The 4fπ level of C⁵⁺ beside an antiproton at R = 4 bohr

An electron in ℝ³ has H = −½Δ − 6/r_A + 1/r_B in atomic units, with A and B fixed 4 apart. In ξ = (r_A+r_B)/4 and η = (r_B−r_A)/4, 4fπ has axial angular momentum m = 1, no node in ξ and 2 nodes in η. We enclose the 4fπ eigenvalue E.

Bounds are rounded outwards (lower ones down, upper ones up). Gaps and percentages come from the printed numbers, unless stated otherwise.

At R = 0 the level is the 4f state of charge 5, at −25/32. At large R, 4fπ becomes A's n = 4 parabolic state with n₁ = 0, n₂ = 2, at −9/8.

With E = −(1/8)p², 2r_Ar_B(H−E) splits into
X = −∂(ξ²−1)∂ + 1/(ξ²−1) + p²(ξ²−1) − 20ξ on ξ > 1 and Y = −∂(1−η²)∂ + 1/(1−η²) + p²(1−η²) − 28η on |η| < 1.
Let α be X's lowest eigenvalue, and β Y's third. Both grow with p, and they cancel at the p of 4fπ. So any p and λ with α ≥ λ ≥ −β prove E ≥ −(1/8)p², and the reverse inequalities prove the reverse.

For a lower bound take p = 2.57 and λ = −16.7, and put ν = 20/2p = 1000/257 and x = 5.14(ξ−1). Expand in Laguerre functions, f = √x e^(−x/2) Σ cₖLₖ⁽¹⁾(x), whose squared norms go as the binomials C(k+1,1). X is the diagonal 10.28(k+1) − ν(ν−1) − 20, plus D†D with D = x d/dx + x/2 − 743/257, minus 2.57/(x+10.28). D†D is a sum of squares that link neighbouring k. The last term is −1/4 plus more squares, since f²x/(x+10.28) is the minimum of (f−d)² + xd²/10.28 over a second series d with coefficients dₖ. Dropping the squares that reach k ≥ 3 can only lower X + 16.7. It leaves a diagonal tail ≥ 26.3 and this form, exact in the proof and rounded here:
−4.519c₀² + 11.52c₁² + 48.12c₂² + (2.391c₀ + 2c₁)² + 2(1.391c₁ + 3c₂)² + 0.25(c₀ − d₀)² + 0.5(c₁ − d₁)² + 0.75(c₂ − d₂)² + 0.04864(d₀ − d₁)² + 0.1459(d₁ − d₂)².
Gaussian elimination, here and below on the exact form, gives the pivots 0.299 (d₀), 1.24 (c₀), 0.685 (d₁), 1.26 (c₁), 0.861 (d₂), 11.4 (c₂). Each negative one counts an eigenvalue under λ, and with no negative pivot, α ≥ −16.7.

On series Σ (2l+1)uₗPₗ⁽¹⁾(η) of associated Legendre functions, Y − 16.7 has the form Σ C(l+1,2)[(2l+1)(l²+l−44.7)uₗ² + 28(l+2)(uₗ−uₗ₊₁)² + 6.6049(l+2)(l+3)(uₗ−uₗ₊₂)²/(2l+3)]. Dropping the squares that reach l ≥ 11 leaves a tail ≥ 87.3 and this symmetric 10×10 band matrix:
l | diagonal | to l+1 | to l+2 | pivot
1 | −28.25 | −84 | −15.85 | −28.2
2 | −103.9 | −336 | −56.61 | 146
3 | −49.45 | −840 | −132.1 | −612
4 | 605.8 | −1680 | −252.2 | 2064
5 | 2753 | −2940 | −426.8 | 1728
6 | 7825 | −4704 | −665.8 | 2161
7 | 17912 | −7056 | −979.1 | 3936
8 | 35886 | −10080 | −1377 | 16260
9 | 63651 | −13860 | – | 54171
10 | 90658 | – | – | 86445
With 2 negative pivots, β ≥ 16.7 and E ≥ −(1/8)(2.57)² ≥ −0.826.

For an upper bound keep every square, but set the coefficients with k ≥ 3 or l ≥ 11 to zero, which can only raise α and β. At p = 2.55, λ = −16.8 and ν = 200/51, X + 16.8 gives
−4.707c₀² + 10.99c₁² + 47.08c₂² + (2.422c₀ + 2c₁)² + 2(1.422c₁ + 3c₂)² + 3(0.4216c₂)² + 0.25(c₀ − d₀)² + 0.5(c₁ − d₁)² + 0.75(c₂ − d₂)² + 0.04902(d₀ − d₁)² + 0.1471(d₁ − d₂)² + 0.2941d₂²,
which is about −11 at (d₀, c₀, d₁, c₁, d₂, c₂) = (12, 17, −2, −5, 0, 1), so α < −16.8. Y − 16.8 gives Σ C(l+1,2)[(2l+1)(l²+l−44.8)uₗ² + 28(l+2)(uₗ−uₗ₊₁)² + 6.5025(l+2)(l+3)(uₗ−uₗ₊₂)²/(2l+3)]:
l | diagonal | to l+1 | to l+2 | pivot
1 | −28.79 | −84 | −15.61 | −28.8
2 | −106.3 | −336 | −55.74 | 139
3 | −55.94 | −840 | −130.1 | −655
4 | 592.0 | −1680 | −248.3 | 1966
5 | 2728 | −2940 | −420.2 | 1624
6 | 7783 | −4704 | −655.5 | 1728
7 | 17848 | −7056 | −963.9 | 151
8 | 35793 | −10080 | −1355 | −519530
9 | 65389 | −13860 | – | 68276
10 | 111427 | – | – | 108689
With 3 negative pivots, β < 16.8 and E < −0.812.

Keeping N Laguerre and L Legendre terms, and tuning p, gives these bounds on E. The spreads are the distances between the two bounds on α, and on β, at the true p.
N | L | α spread | β spread | lower | upper | gap/(−E) | time
0 | 0 | – | – | −10.4 | none | – | 7 ms
2 | 4 | 0.3 | 21 | −2.21 | −0.57 | 200% | 10 ms
2 | 6 | 0.3 | 4 | −0.991 | −0.787 | 25% | 9 ms
2 | 8 | 0.3 | 0.1 | −0.835 | −0.817 | 2.2% | 7 ms
3 | 10 | 0.0005 | 0.0004 | −0.821036 | −0.820991 | 0.0055% | 7 ms
4 | 12 | 1×10⁻⁶ | 6×10⁻⁷ | −0.821000041 | −0.820999948 | 1.1×10⁻⁵% | 9 ms
5 | 14 | 2×10⁻⁸ | 3×10⁻¹⁰ | −0.82099997194 | −0.82099997093 | 1.2×10⁻⁷% | 9 ms
The first row, with no squares, solves 4p + 10/p − 100/p² = 36.25. With long cuts but one whole group of squares omitted, the bound is −3.36 without 28(1−η) (309% too low), −1.27 without p²(1−η²) (55% too low), −1.01 without D†D (23% too low) and −0.8238 without the differences of the dₖ (0.34% too low).

Uncertified, the eigenfunctions of X and Y for 4fπ have ⟨ξ⟩ = 1.634, ⟨ξ²⟩ = 2.840, ⟨η⟩ = 0.187 and ⟨η²⟩ = 0.265. So ⟨1/r_A⟩ = (1/2)(1.634 + 0.187)/(2.840 − 0.265) = 0.354, ⟨1/r_B⟩ = (1/2)(1.634 − 0.187)/(2.840 − 0.265) = 0.281. Their unrounded values give ⟨−½Δ⟩ = 1.02 and, by the virial theorem, dE/dR = −0.050.

Changing the number of ξ nodes from 0, cuts that reach a gap of 0.01% before rounding give:
level | ξ, η nodes | p | N | L | E
4fπ | 0, 2 | 2.6 | 3 | 10 | [−0.82104, −0.82099]
5fπ | 1, 2 | 2.0 | 5 | 10 | [−0.52127, −0.52126]
6fπ | 2, 2 | 1.7 | 6 | 9 | [−0.35982, −0.35978]
7fπ | 3, 2 | 1.5 | 8 | 9 | [−0.26312, −0.26310]
8fπ | 4, 2 | 1.3 | 12 | 9 | [−0.20072, −0.20070]
Written as −25/(2(n−δ)²), their midpoints have the quantum defects δ ≈ 0.098, 0.103, 0.106, 0.107 and 0.108.